Combining N-representability conditions on a budget: 6 electrons in 5 orbitals of the cation [CH2+]N=S with its C–N bond stretched to 1.95 Å

The cation CH₂NS⁺ (SMILES [CH2+]N=S), with its C–N bond stretched from 1.24 to 1.95 Å. Bond lengths in Å: N–S 1.48; C–H5 1.09. We keep 6 electrons in 5 delocalized RHF/def2-SVP orbitals, named by their main parts, and freeze the other 24. Filled in the mean field: 1 = σ(C–H5), 2 = [p(C) − p(S)] − π(C–N), 3 = [p(C) − p(S)] + π(C–N). Empty: 4 = π*(C–N–S), 5 = σ*(C–H5).

H = Σ h_pq E_pq + ½ Σ (pq|rs)(E_pq E_rs − δ_qr E_ps), where E_pq = a_p†a_q + b_p†b_q, and a and b annihilate up and down electrons. Our bounds are for this finite model, defined by these rounded integrals, with h_pq = h_qp, (pq|rs) = (qp|rs) = (rs|pq) and all others zero. All energies are in millihartree.
h11 = −2725, h22 = −2162, h33 = −2020, h44 = −2057, h55 = −1760, h15 = −172, h23 = 142, h24 = −122, h34 = −166
(11|11) = 720, (11|22) = 189, (11|33) = 330, (11|44) = 342, (11|55) = 642, (22|22) = 456, (22|33) = 304, (22|44) = 359, (22|55) = 181, (33|33) = 329, (33|44) = 346, (33|55) = 305, (44|44) = 398, (44|55) = 317, (55|55) = 642
(12|12) = 1, (13|13) = 25, (14|14) = 25, (15|15) = 149, (23|23) = 69, (24|24) = 90, (25|25) = 1, (34|34) = 143, (35|35) = 12, (45|45) = 14
(11|15) = 26, (11|23) = −63, (11|24) = −4, (11|34) = 156, (22|15) = 22, (22|23) = −2, (22|24) = 71, (22|34) = −108, (33|15) = 59, (33|23) = −19, (33|24) = 7, (33|34) = 34, (44|15) = 66, (44|23) = −51, (44|24) = 59, (44|34) = 18, (55|15) = −26, (55|23) = −57, (55|24) = −3, (55|34) = 139
(12|13) = −5, (12|14) = −5, (12|25) = 1, (12|35) = −3, (12|45) = −4, (13|14) = 25, (13|25) = −3, (13|35) = 15, (13|45) = 16, (14|25) = −3, (14|35) = 15, (14|45) = 17, (15|23) = −15, (15|24) = −3, (15|34) = 42, (23|24) = −60, (23|34) = −40, (24|34) = −30, (25|35) = −3, (25|45) = −3, (35|45) = 13

What is the best lower bound on the energy E of the lowest singlet that we can find, if the conditions that we add to P, Q and G may cost 500 in all? The variational 2-RDM (two-electron reduced density matrix) lower bound, or bootstrap, is a semidefinite program. Its unknowns are the one- and two-body moments (expectation values), and it minimizes ⟨H⟩ under conditions that the true state meets. The moments that it finds, the minimizer, need not be those of any state. They can be taken real, and averaged over spin rotations and the changes of orbitals' signs that leave H unchanged. We start with the sum rules ⟨N⟩ = 6, ⟨E_pq N⟩ = 6⟨E_pq⟩ and ⟨S²⟩ = 0, and with ⟨O†O⟩ ≥ 0 for every O that removes two electrons (the P condition), adds two (Q) or moves one (G).

For orbital 1, say, α1 = a1†a1, β1 = b1†b1, α1′ = 1 − α1, n1 = E11, m1 = 2 − n1, S1 is its spin, and z1 and d1 project on zero and double occupation. A configuration lists the number of electrons in each orbital. The upper bound comes from a truncated configuration-interaction (CI) trial state, here CI in the configurations 22200, 22020, 21120, 02202, 20220, 12111, 22110, 02022, 01122, 21210, 11211 and 02220, at −9307.535. Its main configurations, with their weights rounded down, are 22200 77.3%, 22020 18.4%, 21120 2.3%, 02202 0.54%, 20220 0.52%, 12111 0.27%. We build several such states with the help of full CI, which is affordable here, and pick one with a small error. Full CI also guides the search, by showing how much is left to gain. Numbers are computed in floating point unless they are called proved. Proved bounds are rounded outwards. Unproved energies and gains can be off by 1 in their last digit, as we round them so that they add up. Working uses the printed numbers, an expectation value given without working uses the unrounded moments, and a 0 may be a small number rounded.

P, Q and G give −9309.734, which leaves a gap of 2.199. We show a few of the moments, rounded, in units of 10⁻⁴. We mostly pick ones that differ a lot from the trial state's, or that a test below depends on.
moment | meaning | trial state | minimizer
m1m3 | holes in σ(C–H5) times holes in orbital 3 | 88 | 144
m1n5 | holes in σ(C–H5) times electrons in σ*(C–H5) | 312 | 384
n4n5 | electrons in π*(C–N–S) times electrons in σ*(C–H5) | 93 | 158
S1·S3 | spin correlation of σ(C–H5) and orbital 3 | −20 | −4
S4·S5 | spin correlation of π*(C–N–S) and σ*(C–H5) | −21 | −2
E51² | a pair from σ(C–H5) to σ*(C–H5) | −1668 | −1845
E51E43 | electrons from σ(C–H5) to σ*(C–H5) and from orbital 3 to π*(C–N–S) | −395 | −499
Against the trial state, the minimizer changes the terms of H that move no electrons by +2.77. Among the others, it saves most on moving a pair from σ(C–H5) to σ*(C–H5) (−2.64), then two electrons from σ(C–H5) and orbital 3 to π*(C–N–S) and σ*(C–H5) (−1.00), then a pair from σ(C–H5) to π*(C–N–S) (−0.90).

Erdahl's T1 condition is ⟨O†O + OO†⟩ ≥ 0 for any sum O of products of three annihilators. The three-body terms cancel. T2 is like T1, but for products of a creator followed by two annihilators. The negative eigenvalues of the whole T1 matrix, over spin orbitals, add up to −344 in those units, with most weight on products of the orbitals 145 (22%), 135 (18%), 345 (13%) and 115 (7%). Those of T2 add up to −2206, led by 4†15 (8%), 3†15 (8%), 1†34 (6%) and 5†45 (5%).

To find the numbered tests, we scan thousands of simple inequalities at the minimizer, and pick a few that it breaks, favouring short ones with a large estimated gain.

(1) This tests the amplitude for moving two electrons from σ(C–H5) and π*(C–N–S) to orbital 3 and σ*(C–H5) with the T2 operators u = a3†a1a5, v = b1†b2a5 and w = b4†a5b5, writing (u,v) for ⟨u†v + vu†⟩.
(u,u) = ⟨α1α3′α5 + α1′α3α5′⟩ = ⟨½ m1 − ¼ m1m3 − ¼ m1n5 + ¼ m3n5 − ⅓ S1·S3 + ⅓ S1·S5 − ⅓ S3·S5⟩ = ½(194) − ¼(144) − ¼(384) + ¼(143) − ⅓(−4) + ⅓(1) − ⅓(0) ≈ 2.4
(v,v) = ⟨β1′β2α5 + β1β2′α5′⟩ = ⟨½ m2 − ¼ m1m2 + ¼ m1n5 − ¼ m2n5 − ⅓ S1·S2 + ⅓ S1·S5 − ⅓ S2·S5⟩ = ½(350) − ¼(17) + ¼(384) − ¼(16) − ⅓(0) + ⅓(1) − ⅓(0) ≈ 263
(w,w) = ⟨β4′α5β5 + β4α5′β5′⟩ = ⟨½ n4 + d5 − ½ n4n5⟩ = ½(4365) + 96 − ½(158) = 2199.5
(u,v) = ⟨a3†b2†b1a1⟩ = ⟨½ E21E31⟩ = ½(−62) = −31
(u,w) = ⟨−a3†b5†b4a1⟩ = ⟨−⅓ E31E54 − ⅙ E51E34⟩ = −⅓(−638) − ⅙(264) ≈ 169
(v,w) = ⟨−b1†b5†b4b2⟩ = ⟨−⅙ E12E54 + ⅙ E52E14⟩ = −⅙(1) + ⅙(−1) ≈ −0.3
For O = 13u + v − w, (O,O) = 169(2.4) + 263 + 2199.5 + 26(−31) − 26(169) − 2(−0.3) ≈ −2331, which is impossible. The trial state gives 1188.

(2) This tests the amplitude for moving two electrons from σ(C–H5) and π*(C–N–S) to orbital 3 and σ*(C–H5) with the T2 operators u = E45a1, v = E31a1 and w = E35a5.
(u,u) = ⟨n5 + ½ m1n4 − ½ m1n5 − ½ n4n5 − 2 S4·S5⟩ = 194 + ½(161) − ½(384) − ½(158) − 2(−2) = 7.5
(v,v) = ⟨½ m3 + z1 − ½ m1m3⟩ = ½(4014) + 95 − ½(144) = 2030
(w,w) = ⟨1 − ½ m3 − n5 + d5 + ½ m3n5⟩ = 10000 − ½(4014) − 194 + 96 + ½(143) = 7966.5
(u,v) = ⟨½ E31E54⟩ = ½(−638) = −319
(u,w) = ⟨−½ E41E53 − ½ E51E43⟩ = −½(−608) − ½(−499) = 553.5
(v,w) = ⟨½ E51²⟩ = ½(−1845) = −922.5
For O = 19u + 2v − w, (O,O) = 361(7.5) + 4(2030) + 7966.5 + 76(−319) − 38(553.5) − 4(−922.5) = −22793, which is impossible. The trial state gives 1177.

(3) This tests the amplitude for moving two electrons from σ(C–H5) and π*(C–N–S) to orbital 3 and σ*(C–H5) with the T2 operators u = E31a5, v = E45a5 and w = E41a1.
(u,u) = ⟨m1 − ½ m1m3 − ½ m1n5 + ½ m3n5 − 2 S1·S3⟩ = 194 − ½(144) − ½(384) + ½(143) − 2(−4) = 9.5
(v,v) = ⟨½ n4 + d5 − ½ n4n5⟩ = ½(4365) + 96 − ½(158) = 2199.5
(w,w) = ⟨1 − m1 − ½ n4 + z1 + ½ m1n4⟩ = 10000 − 194 − ½(4365) + 95 + ½(161) = 7799
(u,v) = ⟨½ E31E54⟩ = ½(−638) = −319
(u,w) = ⟨−½ E41E53 − ½ E51E43⟩ = −½(−608) − ½(−499) = 553.5
(v,w) = ⟨½ E51²⟩ = ½(−1845) = −922.5
For O = 18u + 2v − w, (O,O) = 324(9.5) + 4(2199.5) + 7799 + 72(−319) − 36(553.5) − 4(−922.5) = −19529, which is impossible. The trial state gives 1369.

(4) This tests the amplitude for moving two electrons from σ(C–H5) and π*(C–N–S) to orbital 3 and σ*(C–H5) with the T2 operators u = a4†a1a5 and v = b3†a1b1.
(u,u) = ⟨α1α4′α5 + α1′α4α5′⟩ = ⟨½ n5 + ¼ m1n4 − ¼ m1n5 − ¼ n4n5 − ⅓ S1·S4 + ⅓ S1·S5 − ⅓ S4·S5⟩ = ½(194) + ¼(161) − ¼(384) − ¼(158) − ⅓(0) + ⅓(1) − ⅓(−2) = 2.75
(v,v) = ⟨α1β1β3′ + α1′β1′β3⟩ = ⟨½ m3 + z1 − ½ m1m3⟩ = ½(4014) + 95 − ½(144) = 2030
(u,v) = ⟨a5†b3†b1a4⟩ = ⟨⅓ E31E54 + ⅙ E51E34⟩ = ⅓(−638) + ⅙(264) ≈ −169
For O = 12u + v, (O,O) = 144(2.75) + 2030 + 24(−169) = −1630, which is impossible. The trial state gives 941. Mixing in 1630/2571 ≈ 63% of the trial state would repair it, so alone it can close at most that much of the gap.

Braces limit O to some orbitals. Three sets in braces give the orbitals for each of O's three factors. Doublet or quartet limits O to that spin. We can ask that a few orbitals have a positive reduced density matrix, with only the electron numbers and spins that the other orbitals can complete. Its higher moments are new unknowns, shared with any other condition on those orbitals.
A condition's cost is its number of Lagrange multipliers: one for an equation or inequality, and r(r + 1)/2 for each spin block with r rows, which makes 1000 for P, Q and G. Its least eigenvalue is that of its matrix at the current minimizer, in the moments' units, with a row for each distinct product of operators. Its gain is the rise in the bound when we add it and solve again. A density matrix has a row for each allowed state. Higher moments are chosen to make the least eigenvalue as large as possible, even where kept conditions share them.
These are the candidates, each tried on its own. Some come from the tests. The others are of types drawn at random, with any orbitals picked from many choices for a large estimated gain, at this minimizer or at the one with another candidate added.
condition | cost | least eigenvalue | gain
(a) (4) alone | 1 | – | 0.461
(b) (3) alone | 1 | – | 0.957
(c) T2 on {1,2} | 39 | 2.2 | 0.000
(d) T2 on {1,4,5}†{5}{1,4} | 99 | −7.6 | 0.268
(e) T2 on {1,5}†{1,5}{3,4} | 172 | −51 | 1.357
(f) density matrices of {1,2,5}, {1,3,5} and {1,4,5} | 273 | −2.4 | 0.448
(g) doublet T1 on {1,5}{1,3,5}{2,3,4,5} | 300 | −35 | 1.699
(h) quartet T2 on {1,3,4,5} | 300 | −33 | 1.528

Do the gains add? We try some pairs.
conditions | cost | sum of their gains | gain together
(a) and (b) | 2 | 1.418 | 0.957
(a) and (d) | 100 | 0.729 | 0.552
(b) and (c) | 40 | 0.957 | 0.957
(b) and (e) | 173 | 2.314 | 1.357
(b) and (g) | 301 | 2.656 | 1.699
(b) and (h) | 301 | 2.485 | 1.529
(c) and (f) | 312 | 0.448 | 0.448
(d) and (g) | 399 | 1.967 | 1.761
(d) and (h) | 399 | 1.796 | 1.528
(e) and (g) | 472 | 3.056 | 1.701
(f) and (h) | 573 | 1.976 | 1.617
(g) and (h) | 600 | 3.227 | 1.823
Of these pairs, (g) and (h) overlap most, by 1.404. No pair gains much more than its parts.

These are all the combinations that fit the budget and leave no room for another candidate.
conditions | cost | sum of their gains | gain together
(a), (b), (c), (d) and (e) | 312 | 3.043 | 1.476
(a), (b), (c), (d) and (f) | 413 | 2.134 | 1.369
(a), (b), (c), (d) and (g) | 440 | 3.385 | 1.761
(a), (b), (c), (d) and (h) | 440 | 3.214 | 1.529
(a), (b), (c), (e) and (f) | 486 | 3.223 | 1.622
(a), (b), (e) and (g) | 474 | 4.474 | 1.701
(a), (b), (e) and (h) | 474 | 4.303 | 1.574
We keep (a), (b), (c), (d) and (g). Adding up the separate gains would have chosen (a), (b), (e) and (g), and lost 0.060.

The gap is now 0.438. What is still wrong with the minimizer? The unit is now 10⁻⁵.
moment | meaning | trial state | minimizer
n4 | electrons in π*(C–N–S) | 43576 | 43548
m1m2 | holes in σ(C–H5) times holes in orbital 2 | 43 | 241
m2n5 | holes in orbital 2 times electrons in σ*(C–H5) | 43 | 250
E42² | a pair from orbital 2 to π*(C–N–S) | −12746 | −13289
E43n5 | an electron from orbital 3 to π*(C–N–S), times electrons in σ*(C–H5) | 0 | 186
Against the trial state, the minimizer changes the terms of H that move no electrons by +0.76. Among the others, it saves most on moving a pair from orbital 2 to π*(C–N–S) (−0.49), then two electrons from σ(C–H5) and orbital 3 to π*(C–N–S) and σ*(C–H5) (−0.38), then a pair from σ(C–H5) to σ*(C–H5) (−0.37).

The negative eigenvalues of T1 add up to −150, led by 345 (26%), 145 (14%), 334 (13%) and 344 (12%). Those of T2 add up to −2549, led by 4†45 (7%), 3†25 (6%), 5†15 (6%) and 2†13 (5%).

(5) This tests the amplitude for moving a pair from orbital 3 to π*(C–N–S) with the T2 operators u = b4†a4a5, v = b3†a4a5 and w = b4†a3a5.
(u,u) = ⟨α4β4′α5 + α4′β4α5′⟩ = ⟨½ n4 − d4 + ⅔ S4·S5⟩ = 139
(v,v) = ⟨β3′α4α5 + β3α4′α5′⟩ = ⟨1 − ½ m3 − ½ n4 − ½ n5 + ¼ m3n4 + ¼ m3n5 + ¼ n4n5 + ⅓ S3·S4 + ⅓ S3·S5 + ⅓ S4·S5⟩ = 77399
(w,w) = ⟨α3β4′α5 + α3′β4α5′⟩ = ⟨½ n5 + ¼ m3n4 − ¼ m3n5 − ¼ n4n5 + ⅓ S3·S4 + ⅓ S3·S5 + ⅓ S4·S5⟩ = 20282
(u,v) = ⟨b4†b3 − b4†b3α4 − b4†b3α5⟩ = ⟨½ E43 − ½ E43n4 − ⅓ E43n5 − ⅙ E53E45⟩ = −3327
(u,w) = ⟨−a4†a3β4 + a4†a3α5⟩ = ⟨−½ E43n4 + ⅙ E43n5 − ⅙ E53E45⟩ = −1475
(v,w) = ⟨−a4†b4†b3a3⟩ = ⟨−½ E43²⟩ = 38036
For O = 12u + v − w, (O,O) = 144(139) + 77399 + 20282 + 24(−3327) − 24(−1475) − 2(38036) = −2823, which is impossible. The trial state gives 986.

T2′ extends T2 by letting each of its two squares add its own single annihilators, on any of the same orbitals, to O.
Leaving out each addition in turn would lose 0.000, 0.000, 0.000, 0.062 and 0.798. So T2 on {1,2}, for one, could now be dropped. For comparison, P, Q and G would leave 0.408 with all of T1 at a cost of 875, or 0.255 with all of T2′ at a cost of 10455.

For the conditions that we kept, the Lagrange multipliers write H as a constant plus terms with nonnegative expectation values (a sum-of-squares certificate, too long to print). Rounding them and the trial state, checking in exact arithmetic and rounding the result outwards proves −9307.973 ≤ E ≤ −9307.535.
Evaluating the certificate in the trial state shows where the remaining gap is, rounded so as to add up: 0.040 in P, 0.076 in Q, 0.241 in G, 0.001 in T2 on {1,4,5}†{5}{1,4} and 0.080 in doublet T1 on {1,5}{1,3,5}{2,3,4,5}. The other conditions have under 0.001 each. Full CI gives −9307.783, so 0.248 of the gap is the trial state's own error.